Weighted clusters for the SU(5) Heisenberg model on the anisotropic honeycomb lattice, J = (1, 0.5)

SU(5) spins, each with five colours, sit on the infinite anisotropic honeycomb lattice. Its 2D cell has two sites (A1, A2), and A2(−1,0) is A2 shifted by (−1,0) cells. Each cell's three bonds form two symmetry classes:
class 1, J₁ = 1: A1–A2, A1–A2(−1,0) (making chains)
class 2, J₂ = 0.5: A1–A2(0,−1) (making dimers)
H = Σ J Pᵢⱼ counts each bond once. Pᵢⱼ swaps two sites' colours. Bound the ground-state energy per site, e.

Bounds are rounded outwards (lower ones down, upper ones up), and a tiny safety margin can shift even round values. Unless stated otherwise, gaps and percentages come from the printed numbers.

Let p₁, p₂ be the means of ⟨P⟩ over each class. Then e = p₁ + 0.25 p₂. The contents of Young diagrams with at most five rows show p₁ ≥ −1 on a bond and p₂ ≥ −1 on a bond. Multiplying by 1 and 0.25 and summing gives e ≥ −1.2500.

Any state bounds e from above. These repeat a unit along the given cell vectors, perhaps with commuting or disjoint gates on top, so that interval arithmetic can evaluate them on the infinite lattice.
optimized unit | repeated by | e ≤
two unentangled spins | (1,0) (0,1) | 10⁻⁶
two 5-site clusters | (2,−3) (1,1) | −0.7143
two 5-site clusters joined by three 2-site gates | (2,−3) (1,1) | −0.7840

For Anderson's cluster bound, spread one cell's total couplings, 2 for p₁ and 0.5 for p₂, over the matching terms in a cluster, to make an operator W. Averaged over its symmetry copies, ⟨W⟩ = 2e in the ground state, so e ≥ λ/2 for its lowest eigenvalue λ. The weights can be tuned, and other terms added with weights that cancel over equivalent places, since neither changes that average. These are four of 22 clusters tried with tuned weights, each the best trade-off of bound and simplicity in its size range, except III, picked as a weaker contrast:
I, a class-2 bond with one of its four neighbours: A1, A2(0,−1), A1(0,−1)
II, a class-2 bond with its four neighbours and one further site: A1, A2(0,−1), A1(0,−1), A1(1,−1), A2(−1,0), A2, A1(−1,0)
III, A1 with two of its three neighbours and four further sites: A1, A2, A2(−1,0), A1(1,0), A1(−1,0), A2(1,−1), A2(−1,−1)
IV, a class-2 bond with its four neighbours and three further sites: A1, A2(0,−1), A1(0,−1), A1(1,−1), A2(−1,0), A2, A1(−1,0), A2(−1,−1), A1(1,0)

The table has certified lower bounds on e, with the number of free weights in brackets. The gap is from a row's best bound to the best trial state's energy, relative to 1.0340, that state's depth below the infinite-temperature energy 0.25.
cluster | sites | bonds by class | equal weights | tuned weights | added pair terms | added three-site terms | gap | seconds
I | 3 | 1+1 | −1.2501 | none free | none free | not run | 45% | <0.1
II | 7 | 5+1 | −1.1000 | −1.0896 (4) | −1.0543 (12) | −1.0534 (30) | 26% | 0.6
III | 7 | 4+2 | −1.1533 | −1.1520 (1) | −1.1456 (3) | −1.1456 (6) | 35% | 0.4
IV | 9 | 7+2 | −1.0497 | −1.0264 (7) | −0.9966 (25) | not run | 21% | 2
On IV, tuned weights close 8.8% of the gap from −1.0497 and added pair terms 11%.

Number the sites of IV from 1 to 9. Each row's terms share its weight evenly.
for | terms | equal weight | mean in a ground state of that W | tuned weight
p₁ | 1–5 | 2/7 | −0.830 | 0.42
p₁ | 1–6 | 2/7 | −0.980 | 0.25
p₁ | 2–3 | 2/7 | −0.839 | 0.43
p₁ | 2–4 | 2/7 | −0.985 | 0.15
p₁ | 3–8 | 2/7 | −0.860 | 0.32
p₁ | 5–7 | 2/7 | −0.866 | 0.34
p₁ | 6–9 | 2/7 | −0.997 | 0.09
p₂ | 1–2 | 0.25 | −0.386 | 0.33
p₂ | 7–8 | 0.25 | −0.747 | 0.17
Equal weights let p₁ be −0.997 on 6–9 but −0.830 on the equivalent 1–5. Tuning gives these two terms the weights 0.090 and 0.42, and both means become −0.926 in a mixture of the tuned W's lowest states. For the Young diagrams [2,2,2,2,1], [3,2,2,1,1], [3,2,2,2], [3,3,1,1,1], [4,2,1,1,1], W's lowest levels are −2.0527, −2.0060, −1.9507, −1.9377, −1.8983, and no other sector goes below the least of them. With these rounded weights, interval Cholesky factorization proves W ≥ −2.0528, so e ≥ −1.0264.

That optimum still tells apart operators that the lattice makes equivalent. Added terms equalize the sets (a), (b) and (c) in turn, each the best of up to four tried, using twelve of the 18 further free weights.
set | added terms | mean just before its turn | weight
(a) | P on 1–7 | −0.730 | 0.143
(a) | P on 1–9 | −0.722 | 0.131
(a) | P on 2–8 | −0.732 | 0.112
(a) | P on 3–4 | −0.969 | −0.195
(a) | P on 5–6 | −0.966 | −0.191
(b) | P on 1–3 | 0.090 | 0.007
(b) | P on 1–4 | 0.047 | −0.016
(b) | P on 2–5 | 0.096 | −0.01
(b) | P on 2–6 | 0.036 | −0.024
(b) | P on 3–7 | 0.177 | 0.023
(b) | P on 4–9 | 0.237 | 0.004
(b) | P on 5–8 | 0.142 | 0.016
(c) | P on 4–8 | −0.867 | 0.006
(c) | P on 5–9 | −0.903 | −0.024
(c) | P on 6–7 | −0.862 | 0.018
The nine earlier weights are now 0.488, 0.47, 0.464, 0.489, 0.033, 0.06, −0.004, 0.429, 0.071. With this rounding, W ≥ −1.9934, so e ≥ −0.9967, a gain of 0.0297. With unrounded weights, the three steps bring 93%, 6% and 1% of the gain. The table's −0.9966 comes from a separate certificate, with all 25 free weights tuned to seven decimals.

The best lower bound is the table's entry for IV with added pair terms, whose certificate isn't printed. So −0.9966 ≤ e ≤ −0.7840, which is 0.7840 to 0.9966 below the unentangled state's 0.
uncertified mean | optimum of cluster IV | best trial state | difference × coefficient in e
p₁ | −0.9405 | −0.8113 | 0.1292
p₂ | −0.2239 | 0.1090 | 0.0832
The last column adds up to 0.2124, which differs from cluster IV's gap of 0.2126 owing to rounding.

Retuning cluster II, without added terms, at other values of J₂ gives these bounds, beside its uncertified means:
J₂ | e ≥ | p₁ | p₂
−0.1 | −1.0148 | −1.00 | 0.34
0.1 | −1.0039 | −1.00 | −0.16
0.3 | −1.0344 | −0.97 | −0.44
0.7 | −1.1609 | −0.89 | −0.77
0.9 | −1.2416 | −0.86 | −0.84
1.3 | −1.4180 | −0.82 | −0.91
Used as a trial state at another J₂, the original ground state has energy e + (0.5 p₂)(J₂ − 0.5), which can't be below that row's bound. Since e ≤ −0.7840, J₂ = −0.1 gives p₂ ≤ (−1.0148 + 0.7840)/(−0.3) ≤ 0.770.